Rydberg blockade on a 10-site patch of the kagome lattice, at detuning Δ = 1.5

10 atoms sit on a triangular grid of spacing 1 (dots are empty):
 .   .   1   2
   .   .   3
 .   4   5   6
   .   7   .
 8   9  10   .
A radius of 1.3 blockades 13 pairs: 1–2, 1–3, 2–3, 3–5, 3–6, 4–5, 4–7, 5–6, 5–7, 7–9, 7–10, 8–9, 9–10. No such pair may be doubly excited. In units of half the Rabi frequency, H = −Σ σˣᵢ − Δk on the allowed configurations, where k counts excited atoms and Δ = 1.5. Bound the lowest energy E₀.

Bounds, including those on Hψ/ψ, ⟨k⟩ and the cliques' levels, are rounded outwards (lower ones down, upper ones up). Widths come from the printed bounds.

Keeping the blockade only inside the cliques {1,2,3}, {4,5,7}, {6}, {8,9}, {10} enlarges the space, which can only lower the energy. Each clique is then a superatom whose drive grows as √size, with lowest level −(1.5 + √(2.25 + 4×3))/2 > −2.638, −(1.5 + √(2.25 + 4×2))/2 > −2.351 and −(1.5 + √(2.25 + 4×1))/2 = −2, so E₀ ≥ −2×2.638 − 2.351 − 2×2 = −11.627.

Off-diagonal elements are ≤ 0, so E₀ ≥ min Hψ/ψ for any ψ > 0 (Barta). The N(k) configurations with k excitations leave at most F(k) atoms free to be excited. Take ψ = 1.17ᵏ. Then Hψ/ψ (last column) is lowest for an excited set that leaves the most free:
k | N | such a set | its free atoms | F | −k/1.17 − 1.5k − 1.17F ≥
0 | 1 | {} | {1…10} | 10 | −11.7
1 | 10 | {8} | {1…7,10} | 8 | −11.72
2 | 32 | {8,10} | {1…6} | 6 | −11.73
3 | 38 | {4,8,10} | {1,2,3,6} | 4 | −11.75
4 | 16 | {4,6,8,10} | {1,2} | 2 | −11.76
5 | 2 | {1,4,6,8,10} | {} | 0 | −11.78
So this ψ gives E₀ ≥ −11.78. From above, ψ = 1.8ᵏ weights the rows by N×3.24ᵏ ≈ 1, 32.4, 336, 1292, 1763, 714. The unrounded weights give ⟨k⟩ ≥ 3.673, so E₀ ≤ −(1.5 + 2/1.8)⟨k⟩ ≤ −9.59.

Now let ψ be any function of k. Barta gives E₀ ≥ −11.76 if every ratio r(k) = ψ(k+1)/ψ(k) has F(k)r(k) ≤ 11.76 − 1.5k − k/r(k−1). Rounding each down:
  r(0) = 11.76/10 → 1.176
  r(1) = (11.76 − 1.5 − 1/1.176)/8 → 1.176
  r(2) = (11.76 − 3 − 2/1.176)/6 → 1.176
  r(3) = (11.76 − 4.5 − 3/1.176)/4 → 1.177
  r(4) = (11.76 − 6 − 4/1.177)/2 → 1.18
and finally 11.76 − 7.5 − 5/1.18 ≈ 0.023 ≥ 0. This is a tridiagonal eigenproblem with squared off-diagonals (k+1)F(k) = 10, 16, 18, 16, 10. Rayleigh's upper bound replaces F(k) by its mean (k+1)N(k+1)/N(k), giving 10, 2²×32/10 ≈ 12.8, 3²×38/32 ≈ 10.7, 4²×16/38 ≈ 6.74, 5²×2/16 ≈ 3.13.

Or each excited atom brings its own factor:
atoms | neighbours | factor | true occupation ≈
8 | 8: {9} | 1.74 | 0.78
1, 2 | 1: {2,3} | 1.18 | 0.36
4 | 4: {5,7} | 1.7 | 0.76
6 | 6: {3,5} | 1.71 | 0.76
10 | 10: {7,9} | 1.7 | 0.76
9 | 9: {7,8,10} | 0.38 | 0.01
3 | 3: {1,2,5,6} | 0.34 | 0.01
5 | 5: {3,4,6,7} | 0.37 | 0.01
7 | 7: {4,5,9,10} | 0.37 | 0.01
Of the 99 configurations, none is worse than the first of these three:
  {5,8,10} excited, {1,2} free: −4.5 − 1/0.37 − 1/1.74 − 1/1.7 − 2×1.18 ≥ −10.726
  {6,7,8} excited, {1,2} free: −4.5 − 1/1.71 − 1/0.37 − 1/1.74 − 2×1.18 ≥ −10.723
  {3,7,8} excited, none free: −4.5 − 1/0.34 − 1/0.37 − 1/1.74 ≥ −10.719
So E₀ ≥ −10.726, against −11.78 with one factor.

Barta's and Rayleigh's bounds, each optimized separately, with parameters counted after symmetry and widths relative to the 2.9263 that driving provably gains below −7.5:
  ψ(k), from the two tridiagonal eigenvalues (5 parameters): [−11.7540, −9.6812], 71%
  a factor per excited atom (9 parameters): [−10.6815, −10.4227], 8.8%
  × a function of k (13 parameters): [−10.5296, −10.4240], 3.6%
  × a factor per free atom (17 parameters): [−10.4363, −10.4262], 0.35%
  × pair factors at distance 2 in the blockade graph (25 parameters): [−10.4278, −10.4262], 0.055%
  eigenvector (all 99 configurations): [−10.4264, −10.4263]

Eigenvectors also give E₀ ≥ −9.4985 at Δ = 1.25 and −11.4049 at 1.75. By concavity in Δ, the ground state's ⟨k⟩ lies between 4(10.4263 − 9.4985) = 3.7112 and 4(11.4049 − 10.4263) = 3.9144.